Squares of differential operators for a quartic dispersion

(a) On the line, with p = −i d/dx, let H = p⁴ + p² + 3x⁴. Enclose E₀, the infimum of ⟨H⟩.
(b) As in (a), with H = p⁴ + p² + 4x⁴.
(c) As in (a), with H = p⁴ + p² + 6x⁴.

Bounds are rounded outwards (lower ones down, upper ones up). Gaps and percentages come from the rounded numbers as printed.

(a) H is real, so take ψ real. Products are reduced by parts: ∫fψψ′ = −½∫f′ψ², ∫fψ′ψ″ = −½∫f′ψ′² and ∫fψψ″ = ∫(½f″ψ² − fψ′²).

The squares
  ‖ψ″ + (1/2)ψ‖² = ⟨p⁴ − p² + 1/4⟩
  3‖x²ψ − (1/3)ψ‖² = ⟨3x⁴ − 2x² + 1/3⟩
  2‖ψ′ + xψ‖² = ⟨2p² + 2x² − 2⟩
add up to ⟨H − 17/12⟩, so E₀ ≥ 17/12 > 1.416.

Mixing xψ′ into the squares does better:
  ‖ψ″ + (69/40)x²ψ + (37/20)xψ′ + (17/20)ψ‖² = ⟨p⁴ − (11/400)px²p − (71/20)p² + (4761/1600)x⁴ − (5313/800)x² + 13/5⟩
  (39/1600)‖x²ψ + (14/39)xψ′ − (22/13)ψ‖² = ⟨(49/15600)px²p + (39/1600)x⁴ − (87/800)x² + 11/130⟩
  (19/780)‖xψ′ + (27/38)ψ‖² = ⟨(19/780)px²p − 99/19760⟩
  (91/20)‖ψ′ + (17/14)xψ‖² = ⟨(91/20)p² + (3757/560)x² − 221/40⟩
  (23/560)‖xψ‖² = ⟨(23/560)x²⟩
These add up to ⟨H − 865/304⟩, so E₀ ≥ 865/304 > 2.845.

The state e^(−2x²/3) has ⟨p⁴⟩ = 4/3, ⟨p²⟩ = 2/3 and ⟨x⁴⟩ = 27/64, so E₀ ≤ 4/3 + 2/3 + 81/64 = 209/64 < 3.266.

The state (1 + x²/2)e^(−x²) has ⟨p⁴⟩ = 105/83, ⟨p²⟩ = 55/83 and ⟨x⁴⟩ = 537/1328, so E₀ ≤ 105/83 + 55/83 + 1611/1328 = 4171/1328 < 3.141.

So 2.845 ≤ E₀ ≤ 3.141, a gap of 9.7% of the height above the least value of H's Weyl symbol (3.06). Numerically (uncertified) E₀ ≈ 3.0642. On the same scale the lower bounds 1.416 and 2.845 miss it by 54% and 7.2%, and the upper bounds 3.266 and 3.141 by 6.6% and 2.5%.

(b) The squares
  ‖ψ″ + (3/5)ψ‖² = ⟨p⁴ − (6/5)p² + 9/25⟩
  4‖x²ψ − (9/20)ψ‖² = ⟨4x⁴ − (18/5)x² + 81/100⟩
  (11/5)‖ψ′ + (14/11)xψ‖² = ⟨(11/5)p² + (196/55)x² − 14/5⟩
  (2/55)‖xψ‖² = ⟨(2/55)x²⟩
add up to ⟨H − 163/100⟩, so E₀ ≥ 163/100 = 1.63.

Mixing xψ′ into the squares does better:
  ‖ψ″ + 2x²ψ + 2xψ′ + ψ‖² = ⟨p⁴ − 4p² + 4x⁴ − 8x² + 3⟩
  5‖ψ′ + (5/4)xψ‖² = ⟨5p² + (125/16)x² − 25/4⟩
  (3/16)‖xψ‖² = ⟨(3/16)x²⟩
These add up to ⟨H − 13/4⟩, so E₀ ≥ 13/4 = 3.25.

The state e^(−3x²/4) has ⟨p⁴⟩ = 27/16, ⟨p²⟩ = 3/4 and ⟨x⁴⟩ = 1/3, so E₀ ≤ 27/16 + 3/4 + 4/3 = 181/48 < 3.771.

The state (1 + x²/2)e^(−x²) has ⟨p⁴⟩ = 105/83, ⟨p²⟩ = 55/83 and ⟨x⁴⟩ = 537/1328, so E₀ ≤ 105/83 + 55/83 + 537/332 = 1177/332 < 3.546.

So 3.250 ≤ E₀ ≤ 3.546, a gap of 8.5% of the height above the least value of H's Weyl symbol (3.49). Numerically (uncertified) E₀ ≈ 3.4881. On the same scale the lower bounds 1.630 and 3.250 miss it by 53% and 6.8%, and the upper bounds 3.771 and 3.546 by 8.1% and 1.7%.

(c) The squares
  ‖ψ″ + (2/3)ψ‖² = ⟨p⁴ − (4/3)p² + 4/9⟩
  6‖x²ψ − (1/3)ψ‖² = ⟨6x⁴ − 4x² + 2/3⟩
  (7/3)‖ψ′ + (9/7)xψ‖² = ⟨(7/3)p² + (27/7)x² − 3⟩
  (1/7)‖xψ‖² = ⟨(1/7)x²⟩
add up to ⟨H − 17/9⟩, so E₀ ≥ 17/9 > 1.88.

Mixing xψ′ into the squares does better:
  ‖ψ″ + (39/16)x²ψ + (35/16)xψ′ + (17/16)ψ‖² = ⟨p⁴ − (23/256)px²p − (69/16)p² + (1521/256)x⁴ − (2769/256)x² + 471/128⟩
  (15/256)‖x²ψ + (11/15)xψ′ − (23/15)ψ‖² = ⟨(121/3840)px²p + (15/256)x⁴ − (79/256)x² + 391/1920⟩
  (7/120)‖xψ′ − (1/7)ψ‖² = ⟨(7/120)px²p + 1/105⟩
  (85/16)‖ψ′ + (123/85)xψ‖² = ⟨(85/16)p² + (15129/1360)x² − 123/16⟩
  (1/1360)‖xψ‖² = ⟨(1/1360)x²⟩
These add up to ⟨H − 425/112⟩, so E₀ ≥ 425/112 > 3.79.

The state e^(−3x²/4) has ⟨p⁴⟩ = 27/16, ⟨p²⟩ = 3/4 and ⟨x⁴⟩ = 1/3, so E₀ ≤ 27/16 + 3/4 + 2 = 71/16 < 4.44.

The state (1 + 2x²/3)e^(−7x²/6) has ⟨p⁴⟩ = 637/396, ⟨p²⟩ = 49/66 and ⟨x⁴⟩ = 9/28, so E₀ ≤ 637/396 + 49/66 + 27/14 = 11863/2772 < 4.28.

So 3.79 ≤ E₀ ≤ 4.28, a gap of 12% of the height above the least value of H's Weyl symbol (4.19). Numerically (uncertified) E₀ ≈ 4.192. On the same scale the lower bounds 1.88 and 3.79 miss it by 55% and 9.6%, and the upper bounds 4.44 and 4.28 by 5.9% and 2.1%.